The scattering length of the potential r e^(−r) + r e^(−2r) in the s wave, bounded by its Born series

In the continuum in three dimensions, H = −∇² + g v(r) (ħ = 1, mass ½), with v(r) = r e^(−r) + r e^(−2r). At zero energy and ℓ = 0 the radial function R approaches 1 − a/r. How tightly do N Born terms confine a at g = 1 and g = −0.48, and what changes with v multiplied by e^(−r)?

Bounds are rounded outwards (lower ones down, upper ones up), as is the limit on the eigenvalues x, but coefficients in formulas go to the nearest. Percentages, except shares of μ, come from the printed numbers.

Expand r R = Σ(−g)ⁿfₙ from the free solution f₀ = r. Later orders are bounded and solve −fₙ₊₁″ = v fₙ with fₙ₊₁(0) = 0. Then a = m₀g − m₁g² + m₂g³ − …, with mₙ = fₙ₊₁(∞).

v f₀ = r²e^(−r) + r²e^(−2r)
f₁ = 51/8 − (6 + 4r + r²)e^(−r) − (3/8 + r/2 + r²/4)e^(−2r)
m₀ = 51/8 = 6.375
v f₁ = 51r e^(−r)/8 + (3r/8 − 4r² − r³)e^(−2r) − (51r/8 + 9r²/2 + 5r³/4)e^(−3r) − (3r/8 + r²/2 + r³/4)e^(−4r)
f₂ = 399601/41472 − (51/4 + 51r/8)e^(−r) + (69/32 + 97r/32 + 7r²/4 + r³/4)e^(−2r) + (301/324 + 119r/72 + 7r²/9 + 5r³/36)e^(−3r) + (15/512 + 37r/512 + 7r²/128 + r³/64)e^(−4r)
m₁ = 399601/41472 ≈ 9.635441
m₂ ≈ 15.60032, m₃ ≈ 25.47837, m₄ ≈ 41.66627, m₅ ≈ 68.15383

These are moments of a positive measure μ on the eigenvalues x of the Birman–Schwinger kernel K = √v (−∇²)⁻¹ √v, and a = ∫ g dμ/(1 + gx). Here Tr K = 9/4 = 2.25 and Tr K² = 19123/6912 ≈ 2.7666, which exceeds each x², so 0 < x < 1/0.6. For g > −0.6, Jensen's inequality for dμ shows that (51g/8)/(1 + 399601g/264384) is below a for repulsion and above it for attraction. For x dμ it gives a ≤ 51g/8 − (399601g²/41472)/(1 + 1.61906g). For (1 − 0.6x)dμ, whose mean is (m₁ − 0.6m₂)/(m₀ − 0.6m₁) ≈ 0.463584, it gives a ≥ 0.822520g/(1 + 0.463584g) + 5.55248g/(1 + 5g/3). With m₀m₂ − m₁² ≈ 6.6103, m₀m₃ − m₁m₂ ≈ 12.109 and m₁m₃ − m₂² ≈ 2.1252, the two-point Gauss rule sharpens the first formula to (51g/8 + 2.04207g²)/(1 + 1.83177g + 0.321498g²). Decimals are shown rounded, while these formulas, the Born sums and the bounds use unrounded ones. The tables use such rules for N moments, fixing nodes at the ends of the range as needed (Radau, Lobatto), and gaps are relative to a as found by direct integration.

At g = 1 the series diverges, its radius being below m₀/m₁ ≈ 0.6616:
N | Born sum | lower | upper | gap
1 | 6.375 | 2.39 | 6.38 | 149%
2 | −3.260 | 2.53 | 2.762 | 8.7%
3 | 12.34 | 2.644 | 2.697 | 2.0%
4 | −13.14 | 2.6693 | 2.682 | 0.48%
5 | 28.53 | 2.66975 | 2.670413 | 0.025%
6 | −39.63 | 2.6703369 | 2.670382 | 0.0017%
Direct integration (uncertified) gives 2.6703389, so the upper bound has 92% of the slack at N = 4.

At g = −0.48 the sector has no bound state, since 0.48 < 0.6:
N | Born sum | lower | upper | gap
1 | −3.060 | −15.3 | −3.0 | 92%
2 | −5.280 | −14.17 | −11.1 | 23%
3 | −7.005 | −13.84 | −13.02 | 6.2%
4 | −8.358 | −13.61 | −13.2914 | 2.4%
5 | −9.419 | −13.327 | −13.29925 | 0.21%
6 | −10.25 | −13.3008 | −13.2995627 | 0.0093%
Direct integration (uncertified) gives −13.2995674, so the four-term sum misses by 37% and the Gauss rule by 0.061%.

With v multiplied by e^(−r):
v f₀ = r²e^(−2r) + r²e^(−3r)
f₁ = 97/216 − (3/8 + r/2 + r²/4)e^(−2r) − (2/27 + 4r/27 + r²/9)e^(−3r)
m₀ = 97/216 ≈ 0.4490741
m₁ ≈ 0.09834097, m₂ ≈ 0.02306980, m₃ ≈ 0.005458217
Now Tr K = 35/108 ≈ 0.32407, so 0 < x < 1/3. For g > −3, 0.356031g/(1 + 0.189103g) + 0.0930429g/(1 + g/3) ≤ a ≤ 97g/216 − 0.0983410g²/(1 + 0.234590g). At g = 1 that is 0.36919 ≤ a ≤ 0.369420, around the integrated 0.36939003, a gap of 0.062% instead of 2.0%. The Gauss rule (97g/216 + 0.0205501g²)/(1 + 0.264747g + 0.00660404g²) gives a ≥ 0.36938982. Numerically, the largest x is 1/4.220 instead of 1/0.6113, and its share of μ 91% again.